A particle in a polyiamond of 26 triangles

·· ·· ·· ·· ·· ·· ▲A ▼B ·· ·· ··
·· ·· ▼C ▲D ·· ▲E ▼F ▲G ·· ▲H ··
▲I ▼J ▲K ▼L ▲M ▼N ▲O ▼P ▲Q ▼R ▲S
·· ▲T ▼U ·· ▼V ▲W ▼X ▲Y ▼Z ·· ··

These equilateral triangles of side 1 are joined along their common edges. Bound the lowest eigenvalue λ₁ of the continuum −∇² with hard walls. Is the uncorrected Crouzeix–Raviart level a lower bound?

Bounds are rounded outwards (lower ones down, upper ones up), and the tabulated levels μ are rounded down. Gaps and percentages come from the printed numbers.

The area is 13√3/2, so Faber–Krahn gives λ₁ ≥ 1.613. Along the three lattice directions, chord lengths ℓ are at most (6, 4, 3) in M and N; (6, 3, 3) in L, O, P and Q; (4, 3, 3) in V. Each chord costs at least π²/ℓ², |∇ψ|² is 2/3 of the three squared derivatives' sum, and no triangle, listed or not, has a smaller Σ1/ℓ² than the first, so λ₁ ≥ (2π²/3)(1/36 + 1/16 + 1/9) ≥ 1.325.

Crouzeix–Raviart functions are linear on each triangle and match only at edge midpoints. Their lowest level μ obeys μu = 16u − 4s, where s sums u over the other edges of an edge's two triangles. By Collatz–Wielandt, the largest s/u for any positive u on the 28 inner edges bounds μ from below:

edge | u | s | s/u ≤
AB | 8 | 25 | 3.125
AF | 25 | 8 + 37 + 36 = 81 | 3.240
CD | 10 | 33 | 3.300
DL | 33 | 10 + 40 + 61 = 111 | 3.364
EF | 37 | 25 + 63 + 36 = 124 | 3.352
EN | 63 | 37 + 80 + 94 = 211 | 3.350
FG | 36 | 25 + 37 + 59 = 121 | 3.362
GP | 59 | 36 + 91 + 71 = 198 | 3.356
HR | 20 | 46 + 20 = 66 | 3.300
IJ | 6 | 20 | 3.334
JK | 20 | 6 + 40 + 20 = 66 | 3.300
KL | 40 | 33 + 20 + 20 + 61 = 134 | 3.350
KU | 20 | 20 + 40 + 6 = 66 | 3.300
LM | 61 | 33 + 40 + 80 + 51 = 204 | 3.345
MN | 80 | 63 + 61 + 51 + 94 = 269 | 3.363
MV | 51 | 61 + 80 + 30 = 171 | 3.353
NO | 94 | 63 + 80 + 91 + 83 = 317 | 3.373
OP | 91 | 59 + 94 + 83 + 71 = 307 | 3.374
OX | 83 | 94 + 91 + 48 + 47 = 280 | 3.374
PQ | 71 | 59 + 91 + 46 + 43 = 239 | 3.367
QR | 46 | 20 + 71 + 43 + 20 = 154 | 3.348
QZ | 43 | 71 + 46 + 27 = 144 | 3.349
RS | 20 | 20 + 46 = 66 | 3.300
TU | 6 | 20 | 3.334
VW | 30 | 51 + 48 = 99 | 3.300
WX | 48 | 83 + 30 + 47 = 160 | 3.334
XY | 47 | 83 + 48 + 27 = 158 | 3.362
YZ | 27 | 43 + 47 = 90 | 3.334

So μ ≥ 16 − 4×307/91 = 228/91, from OP. Liu's bound 1/λ₁ ≤ 1/μ + (0.1893h)² allows for what such functions miss on triangles of side h. With h = 1 it gives λ₁ ≥ 2.299. From above, take a continuous piecewise linear ψ with these values on the lattice with h = 1/2, where dots lie on the wall:

                             ·   ·   ·
                           ·   1   ·
         ·   ·   ·       ·   3   ·       ·
           ·   0   ·   ·   7   7   ·   ·   ·
     ·   ·   ·   1   ·  10  14  10   ·   1   ·
   ·   0   0   1   4  11  17  17  11   4   1   ·
 ·   ·   ·   0   ·   7  14  17  14   7   ·   ·   ·
       ·   0   ·   ·   6  10  10   6   ·
     ·   ·   ·       ·   ·   ·   ·   ·

With Σψ² = 2411 and Σψψ′ = 5851 over neighbouring pairs, λ₁ ≤ 32(7233 − 5851)/(7233 + 5851) ≤ 3.381. On finer meshes, the same two methods give:

h | edges | μ | lower | upper | gap/upper | time
1/2 | 134 | 2.883 | 2.810 | 3.373 | 17% | 8 ms
1/4 | 580 | 3.0006 | 2.980 | 3.178 | 6.2% | 10 ms
1/8 | 2408 | 3.0461 | 3.0409 | 3.1137 | 2.3% | 50 ms
1/16 | 9808 | 3.06418 | 3.0628 | 3.0912 | 0.92% | 0.4 s (also bounding λ₂ to λ₅)

Given λ₂ ≥ 6.45 from the last mesh, Lehmann–Goerisch with 3081 quartic functions narrows this to 3.07684 ≤ λ₁ ≤ 3.07697.

At h = 1, μ ≈ 2.569. With λ₁ ≈ 3.0769, and from h = 1 to 1/16, μ/λ₁ − 1 is −17%, −6.3%, −2.5%, −1.0% and −0.41%. So μ isn't seen to exceed λ₁ on these meshes, though only Liu's term guarantees a bound. That term accounts for 27% of the slack at h = 1/2 and 9.8% at 1/16.